A local average in the hard-core lattice gas on the martini lattice

The infinite martini lattice has sites A, B, C and D in each cell (x,y). The bonds are A–B, A–C, A–D(0,−1), B–C, B–D(−1,0), C–D and their translates, where a bare letter means cell 0. Each site holds n = 0 or 1 particles. The Boltzmann weight has a factor (1 − nᵢnⱼ) for each bond and 2^nᵢ for each site. Bound ⟨nᵢ⟩ on site D, averaged over the lattice's symmetries, in any periodic Gibbs state.

Bounds are rounded outwards (lower ones down, upper ones up), and the gaps between them come from the printed numbers.

Averaging over lattice symmetries keeps a state Gibbs. In a Gibbs state any finite set of free sites has Boltzmann probabilities given its boundary (the Dobrushin–Lanford–Ruelle equations), but the boundary's distribution is unknown. So any quantity's average lies between its least and greatest conditional mean, and terms that average to zero by symmetry may be added to it first. The tables give these conditional means, with one boundary state for each distinct row of means, and in each ⟨X⟩ is the wanted average. Boundary states that break an exclusion, or leave the free sites no allowed state, cannot occur and are left out.

Let site 0 = D be free, with the boundary 1 = A(0,1), 2 = B(1,0), 3 = C. Take X = n₀.
boundary | odds 0:1 | X
000 | 1:2 | 2/3
001 | 1:0 | 0
X is least at 001, so ⟨X⟩ ≥ 0. X is greatest at 000, so ⟨X⟩ ≤ 2/3.

Let sites 0 = D(0,−1) and 1 = A be free, with the boundary 2 = B(1,−1), 3 = C(0,−1), 4 = B, 5 = C. Take X = n₀, Y = (n₂ + n₃)/2, V = (n₄ + n₅)/2 and W = n₁. By symmetry ⟨Y⟩ = ⟨V⟩ and ⟨W⟩ = ⟨V⟩.
boundary | odds 00:01:10 | X | Y | V | W | X + (4/3)(Y − V) − (4/9)(W − V) | X + (3/8)(Y − V) + (1/11)(W − V)
0000 | 1:2:2 | 2/5 | 0 | 0 | 2/5 | 2/9 | 24/55
0001 | 1:0:2 | 2/3 | 0 | 1/2 | 0 | 2/9 | 0.434
0100 | 1:2:0 | 0 | 1/2 | 0 | 2/3 | 0.370 | 0.248
0101 | 1:0:0 | 0 | 1/2 | 1/2 | 0 | 2/9 | −0.045
1100 | 1:2:0 | 0 | 1 | 0 | 2/3 | 1.037 | 0.436
1101 | 1:0:0 | 0 | 1 | 1/2 | 0 | 0.889 | 0.142
X + (4/3)(Y − V) − (4/9)(W − V) is least at 0000, 0001 and 0101, so ⟨X⟩ ≥ 2/9. X + (3/8)(Y − V) + (1/11)(W − V) is greatest at 0000, so ⟨X⟩ ≤ 24/55.

Using every such identity gives a linear program for the boundary states' probabilities. Each row below adds one set of free sites, which replaces any that it contains. Gaps are relative to |⟨nᵢ⟩|, which is 0.321 at the last row's midpoint.
region added | unknowns | ⟨nᵢ⟩ ≥ | ⟨nᵢ⟩ ≤ | gap | time
each single site | 8 | 0.095 | 0.589 | 154% | <0.01 s
A, B | 10 | 0.107 | 0.589 | 150% | <0.01 s
D(0,−1), A | 13 | 0.222 | 0.362 | 44% | <0.01 s
A, B, C | 11 | 0.222 | 0.357 | 42% | <0.01 s
D(−1,0), A, B | 20 | 0.296 | 0.348 | 16% | <0.01 s
D(−1,0), A, B, C | 10 | 0.296 | 0.343 | 15% | <0.01 s
D(0,−1), D(−1,0), A, B, C | 20 | 0.296 | 0.337 | 13% | <0.01 s
D(0,−1), A(1,−1), B(1,−1), A, B, C | 52 | 0.316 | 0.333 | 5.3% | 0.02 s
D(0,−1), A(1,−1), B(1,−1), C(1,−1), A, B, C | 40 | 0.316 | 0.333 | 5.3% | 0.02 s
D(0,−1), A(1,−1), B(1,−1), C(1,−1), D(−1,0), A, B, C | 64 | 0.3174 | 0.3254 | 2.5% | 0.03 s

In row 10, the range is [0.0000, 0.5051] from one region and its own symmetries alone, [0.3022, 0.3410] with identities between single sites and [0.3174, 0.3254] with those between pairs. Using translations as the only lattice symmetry gives [0.3093, 0.3354]. With the weight 2^(nᵢ) changed to w^(nᵢ), row 10 gives [0.2755, 0.2785] at w = 5/4, [0.2921, 0.2966] at w = 3/2, [0.3507, 0.3658] at w = 3 and [0.3865, 0.4154] at w = 5.